How small can the polonium atom be?

The polonium atom has 84 electrons and a fixed nucleus, with H = Σᵢ(−½∇ᵢ² − 84/rᵢ) + W (continuum, nonrelativistic, atomic units), where W sums 1/rᵢⱼ over 3486 pairs. What do bounds on energies prove about ⟨Σrᵢ⟩, ⟨Σrᵢ²⟩ and ⟨Σ1/rᵢ²⟩ in an exact ground state, of energy E?

Bounds are rounded outwards (lower ones down, upper ones up), as are the two percentages that pin ⟨Σ1/rᵢ²⟩. The gap and percentages come from the printed numbers.

The Hartree–Fock determinant [Xe] 4f¹⁴ 5d¹⁰ 6s² 6p⁴ ³P gives E ≤ −20676. So for an observable A and any number t, a lower bound L on H + tA gives, in the ground state, t⟨A⟩ ≥ L − E ≥ L + 20676. Smearing the 84 electrons to Gaussians of width s lowers their repulsion, and their difference from a screening charge (charges q shaped like exp(−r²/a²)) has a positive Coulomb energy. Dropping that square gives Onsager's inequality W ≥ Σᵢu(rᵢ) − D, with u(r) = maxₛ[Σq erf(r/√(a² + s²))/r − 1/(√(2π)s)] and D = ΣΣqq′/√(π(a² + a′²)). That leaves independent electrons, whose lowest levels we add up. At t = 0, (q, a) = (3.9, 0.026), (15.8, 0.097), (36.9, 0.31), (25.6, 0.98) gives D ≤ 8134.24 (the unrounded sum of self-energies near 233, 1027, 1752, 267 and cross terms near 692, 522, 115, 2025, 463, 1037). At a few radii, with one term for each Gaussian and the smeared electron's self-energy last, adding the terms as rounded:

r | best s | u(r) | screened charge 84 − ru
0.01 | 0.013 | 146 + 182 + 134 + 29 − 31 = 460 | 79.4
0.03 | 0.017 | 108 + 176 + 134 + 29 − 23 = 424 | 71.3
0.1 | 0.037 | 38.9 + 130.6 + 128.9 + 29.4 − 10.8 = 317.0 | 52.3
0.3 | 0.088 | 13.0 + 52.6 + 99.9 + 28.5 − 4.5 = 189.5 | 27.2
1 | 0.31 | 3.90 + 15.80 + 36.85 + 21.28 − 1.29 = 76.54 | 7.5
3 | 1.2 | 1.30 + 5.26 + 12.29 + 8.48 − 0.33 = 27.00 | 3.0

Lower bounds on the filled levels of −½∇² − 84/r + u are 1s² −3082.46, 2s² −527.58, 2p⁶ −510.39, 3s² −129.17, 3p⁶ −120.53, 3d¹⁰ −103.94, 4s² −30.41, 4p⁶ −26.49, 4d¹⁰ −19.11, 4f¹⁴ −8.99, 5s² −5.95, 5p⁶ −4.53, 5d¹⁰ −2.13, 6s² −1.07, 6p⁴ −0.78, so E ≥ −12905.70 − 8134.24 ≥ −21040. That gap, 364 or 1.8% of the upper bound's size, gets divided by t, so t can't be small, while a large t distorts the atom.

The virial theorem puts the kinetic energy at T ≤ 21040. Hardy's inequality gives ⟨Σ1/rᵢ²⟩ ≤ 8T ≤ 168320. Filling oscillator shells, 2 × 1.5 + 6 × 2.5 + 12 × 3.5 + 20 × 4.5 + 30 × 5.5 + 14 × 6.5 = 406, gives ⟨Σrᵢ²⟩ ≥ 406²/2T ≥ 3.9. Filling hydrogenic ones gives ⟨Σ1/rᵢ⟩ ≤ 2√((2/2 + 8/8 + 18/18 + 32/32 + 24/50)T) ≤ 615, so ⟨Σrᵢ⟩ ≥ 84²/615 ≥ 11.4. Adding tA to the one-electron potential, and refitting the screening, gives, around the best t:

A | t | L | ⟨A⟩
Σ1/rᵢ² | −0.02 | −21860 | ≤ 59200
Σ1/rᵢ² | −0.05 | −23459 | ≤ 55660
Σ1/rᵢ² | −0.1 | −28705 | ≤ 80290
Σ1/rᵢ² | 0.03 | −20041 | ≥ 21166
Σ1/rᵢ² | 0.07 | −18988 | ≥ 24114
Σ1/rᵢ² | 0.15 | −17437 | ≥ 21593
Σrᵢ | 50 | −19279 | ≥ 27.9
Σrᵢ | 100 | −17800 | ≥ 28.7
Σrᵢ | 200 | −15165 | ≥ 27.5
Σrᵢ² | 30 | −20329 | ≥ 11.5
Σrᵢ² | 70 | −19681 | ≥ 14.2
Σrᵢ² | 150 | −18661 | ≥ 13.4

With the term 70r², (q, a) = (2.5, 0.02), (9.5, 0.067), (23.3, 0.18), (48.7, 0.45) gives D ≤ 10108.74 and, per electron, the lower bounds 1s² −3039.78, 2s² −489.32, 2p⁶ −471.67, 3s² −94.45, 3p⁶ −85.62, 3d¹⁰ −68.58, 4s² 3.97, 4p⁶ 7.95, 4d¹⁰ 15.41, 4f¹⁴ 25.34, 5s² 42.26, 5p⁶ 44.29, 5d¹⁰ 47.89, 5f⁶ 51.86, so H + tA ≥ −9571.82 − 10108.74 ≥ −19681. Hence ⟨Σrᵢ²⟩ ≥ (−19681 + 20676)/70 ≥ 14.2. Compared with t = 0, this filling has 6 more in 5f, with 2 fewer in 6s and 4 fewer in 6p.

With the term 100r, (q, a) = (2.6, 0.021), (10.1, 0.068), (25.8, 0.19), (45.2, 0.44) gives D ≤ 10449.91 and, per electron, the lower bounds 1s² −3028.19, 2s² −473.38, 2p⁶ −456.33, 3s² −72.45, 3p⁶ −64.12, 3d¹⁰ −48.28, 4s² 33.40, 4p⁶ 37.24, 4d¹⁰ 44.35, 4f¹⁴ 53.56, 5s² 75.08, 5p⁶ 77.01, 5d¹⁰ 80.38, 5f⁶ 84.07, so H + tA ≥ −7349.52 − 10449.91 ≥ −17800. Hence ⟨Σrᵢ⟩ ≥ (−17800 + 20676)/100 ≥ 28.7.

The term −0.05/r² lowers the effective l of s states to √(¼ − 0.1) − ½ = −0.11. Then (q, a) = (3.6, 0.022), (15.4, 0.09), (36.9, 0.3), (26.2, 0.95) gives D ≤ 8290.08 and, per electron, the lower bounds 1s² −4011.74, 2s² −619.52, 2p⁶ −531.23, 3s² −149.16, 3p⁶ −124.64, 3d¹⁰ −105.22, 4s² −35.39, 4p⁶ −27.33, 4d¹⁰ −19.23, 4f¹⁴ −8.86, 5s² −7.08, 5p⁶ −4.67, 5d¹⁰ −2.12, 6s² −1.24, 6p⁴ −0.83, so H + tA ≥ −15168.54 − 8290.08 ≥ −23459. Hence ⟨Σ1/rᵢ²⟩ ≤ (−23459 + 20676)/(−0.05) ≤ 55660.

For comparison, per electron in the determinant's (not canonical) orbitals:

subshell | ⟨1/r²⟩ | ⟨r⟩ | ⟨r²⟩
1s | 13958 | 0.0180 | 0.000433
2s | 1571 | 0.0756 | 0.00670
2p | 525 | 0.0639 | 0.00493
3s | 362 | 0.190 | 0.0410
3p | 121 | 0.180 | 0.0376
3d | 70.6 | 0.157 | 0.0287
4s | 93.9 | 0.412 | 0.191
4p | 31.2 | 0.414 | 0.194
4d | 17.2 | 0.416 | 0.199
4f | 9.98 | 0.419 | 0.208
5s | 20.5 | 0.903 | 0.911
5p | 6.46 | 0.964 | 1.04
5d | 2.85 | 1.15 | 1.52
6s | 2.48 | 2.39 | 6.46
6p | 0.659 | 2.88 | 9.51
sum over all 84 | 37167 | 52.3 | 81.3

So ⟨Σ1/rᵢ²⟩, of which 1s supplies 75%, is pinned between 64% and 150% of the determinant's value. The bound on ⟨Σrᵢ⟩ reaches 55% (from T alone, 22%), and that on ⟨Σrᵢ²⟩, of which 6p supplies 47%, reaches 17% (from T alone, 4.8%). Neither gets an upper bound, since for t < 0 the energy is unbounded below.